Gap of a frustration-free condensate with 5 modes

N bosons with annihilators a, b, c, d, e have the Hamiltonian H/N, where H = B₁†B₁ + B₂†B₂ + B₃†B₃ + B₄†B₄ + B₅†B₅ + B₆†B₆ and
B₁ = ac − b²
B₂ = ad − bc
B₃ = ae − bd
B₄ = bd − c²
B₅ = be − cd
B₆ = ce − d²
Bound the least nonzero level Δ as N → ∞.

All bounds are rounded outwards (lower ones down, upper ones up). The percentage width comes from the printed bounds.

H is a sum of positive terms hᵢⱼ, one for each pair of particles. On monomials in the creation operators it acts by differentiation, and is an integer matrix. It conserves n(b) + 2n(c) + 3n(d) + 4n(e). Two particles: H = [[1,−2], [−1,2]] on ac,b²; H = [[1,−1], [−1,1]] on ad,bc; H = [[1,−1,0], [−1,2,−2], [0,−1,2]] on ae,bd,c²; H = [[1,−1], [−1,1]] on be,cd; H = [[1,−2], [−1,2]] on ce,d²; and H = 0 on any other pair. So a pair term has norm at most 3.619.

Upper bounds. A condensate φ on which every B vanishes has zero energy. Move one boson to an eigenvector of the weighted sum of ∇B∇Bᵀ/|φ|². That state is an eigenstate of H/N up to an error of order 1/√N, so each nonzero eigenvalue x is at least Δ. For example, by amplitudes a:b:c:d:e,
1:0:0:0:0 has [[0,0,0,0,0], [0,0,0,0,0], [0,0,1,0,0], [0,0,0,1,0], [0,0,0,0,1]], x²(x − 1)³ = 0, so Δ ≤ 1.
0:0:0:0:1 has [[1,0,0,0,0], [0,1,0,0,0], [0,0,1,0,0], [0,0,0,0,0], [0,0,0,0,0]], x²(x − 1)³ = 0, so Δ ≤ 1.
1:2:4:8:16 has [[336,−176,−12,−24,16], [−176,416,−188,−36,24], [−12,−188,389,−242,48], [−24,−36,−242,281,−74], [16,24,48,−74,21]]/341, x²(341x − 493)(116281x² − 323950x + 178925) = 0, so Δ ≤ 0.7593.
1:1:1:1:1 has [[3,−4,0,0,1], [−4,8,−4,0,0], [0,−4,8,−4,0], [0,0,−4,8,−4], [1,0,0,−4,3]]/5, x²(x − 2)(5x² − 20x + 16) = 0, so Δ ≤ (10 − 2√5)/5 ≤ 1.106.

Lower bounds. H² sums products of pair terms that coincide (≥ 0), share one particle (T) or are disjoint (R ≥ 0). If T + tR ≥ κH for n particles and some fixed t, averaging over the n-subsets of N particles gives T + tR(n − 3)/(N − 3) ≥ κH(N − 2)/(n − 2). For large N the left side is at most H², so Δ ≥ κ/(n − 2). For n = 3, κ is the least generalized eigenvalue away from the zero mode. On the classes of connected states on which H acts, leaving out repeated spectra:
a²c,ab²: H = [[2,−2], [−2,2]], T = [[2,−2], [−2,2]], κ = 1
a²d,abc,b³: H = [[2,−1,0], [−2,2,−6], [0,−1,6]], T = [[2,−2,6], [−4,7,−30], [2,−5,24]], κ² − 5κ + 3 = 0, κ = (5 − √13)/2
a²e,abd,ac²,b²c: H = [[2,−1,0,0], [−2,3,−2,−2], [0,−1,4,−2], [0,−1,−2,4]], T = [[2,−2,0,2], [−4,6,−2,−6], [0,−1,10,−8], [2,−3,−8,12]], 3κ³ − 17κ² + 26κ − 9 = 0, κ = 0.4890
abe,acd,b²d,bc²: H = [[2,−1,−2,0], [−1,3,−2,−2], [−1,−1,6,−2], [0,−1,−2,4]], T = [[3,−1,−8,4], [−1,7,−6,−6], [−4,−3,24,−10], [2,−3,−10,12]], 8κ³ − 61κ² + 134κ − 77 = 0, κ = 0.8995
ace,ad²,b²e,bcd,c³: H = [[3,−2,−2,−1,0], [−1,4,0,−1,0], [−1,0,4,−1,0], [−1,−2,−2,4,−6], [0,0,0,−1,6]], T = [[6,−6,−6,0,0], [−3,10,4,−5,6], [−3,4,10,−5,6], [0,−10,−10,16,−36], [0,2,2,−6,24]], (2κ − 3)(4κ³ − 37κ² + 102κ − 84) = 0, κ = 3/2
So Δ ≥ 0.489.
For n = 4, t = 1, κ is the least generalized eigenvalue away from the zero mode. On the worst classes of connected states on which H acts, leaving out repeated spectra:
a³c,a²b²: H = [[3,−2], [−3,2]], T + R = [[6,−4], [−6,4]], κ = 2
a³d,a²bc,ab³: H = [[3,−1,0], [−3,3,−6], [0,−2,6]], T + R = [[6,−4,6], [−12,16,−36], [6,−12,30]], κ² − 7κ + 8 = 0, κ = (7 − √17)/2
a³e,a²bd,a²c²,ab²c,b⁴: H = [[3,−1,0,0,0], [−3,4,−2,−2,0], [0,−1,6,−2,0], [0,−2,−4,5,−12], [0,0,0,−1,12]], T + R = [[6,−4,0,2,0], [−12,14,−4,−10,24], [0,−2,28,−14,24], [6,−10,−28,36,−168], [0,2,4,−14,120]], 4κ⁴ − 79κ³ + 484κ² − 1096κ + 704 = 0, κ = 1.051
a²be,a²cd,ab²d,abc²,b³c: H = [[3,−1,−2,0,0], [−1,5,−2,−2,0], [−2,−2,7,−2,−3], [0,−2,−2,6,−6], [0,0,−1,−2,9]], T + R = [[8,−2,−12,4,6], [−2,22,−12,−14,18], [−12,−12,42,−8,−30], [4,−14,−8,40,−66], [2,6,−10,−22,72]], 40κ⁴ − 803κ³ + 5459κ² − 14574κ + 12272 = 0, κ = 1.564
a²de,abce,abd²,ac²d,b³e,b²cd,bc³: H = [[4,−1,−2,0,0,0,0], [−2,5,−2,−2,−6,−2,0], [−2,−1,8,−2,0,−2,0], [0,−1,−2,7,0,−2,−3], [0,−1,0,0,9,−1,0], [0,−1,−2,−2,−3,9,−6], [0,0,0,−1,0,−2,9]], T + R = [[14,−5,−16,4,6,6,0], [−10,27,−8,−12,−60,−8,12], [−16,−4,54,−16,12,−24,18], [4,−6,−16,44,12,−14,−30], [2,−10,4,4,66,−14,6], [6,−4,−24,−14,−42,80,−78], [0,2,6,−10,6,−26,72]], κ = 2.012
the 8 states connected to a²e²: (7κ − 32)(215κ⁶ − 8509κ⁵ + 132493κ⁴ − 1029918κ³ + 4167624κ² − 8178336κ + 5853568) = 0, κ = 1.602
So Δ ≥ 0.525.

Lower bounds on Δ as n grows. Knabe's version uses only the n-particle gap ε and the pair term's norm, and the other columns are κ/(n − 2):
n | largest matrix | gap ε of H ≥ | Knabe (ε − 3.619)/(n − 2) | t = 0 | t = 1 | t = 100 | seconds
3 | 5 | 2 | none | 0.489 | 0.489 | 0.489 | 0.08
4 | 8 | 2.647 | none | 0.522 | 0.525 | 0.530 | 0.1
5 | 12 | 3.318 | none | 0.549 | 0.553 | 0.559 | 0.1
7 | 24 | 4.719 | 0.22 | 0.589 | 0.594 | 0.599 | 0.2
10 | 55 | 6.927 | 0.4135 | 0.632 | 0.637 | 0.640 | 0.5
15 | 150 | 10.5 | 0.529 | 0.655 | 0.666 | 0.672 | 2

So 0.672 ≤ Δ ≤ 0.7593, a width of 11% of the upper bound. A worst state (uncertified) at n = 15, t = 100 has mean composition 82:11:1:2:4%, against <1:1:5:19:75% for the best condensate above.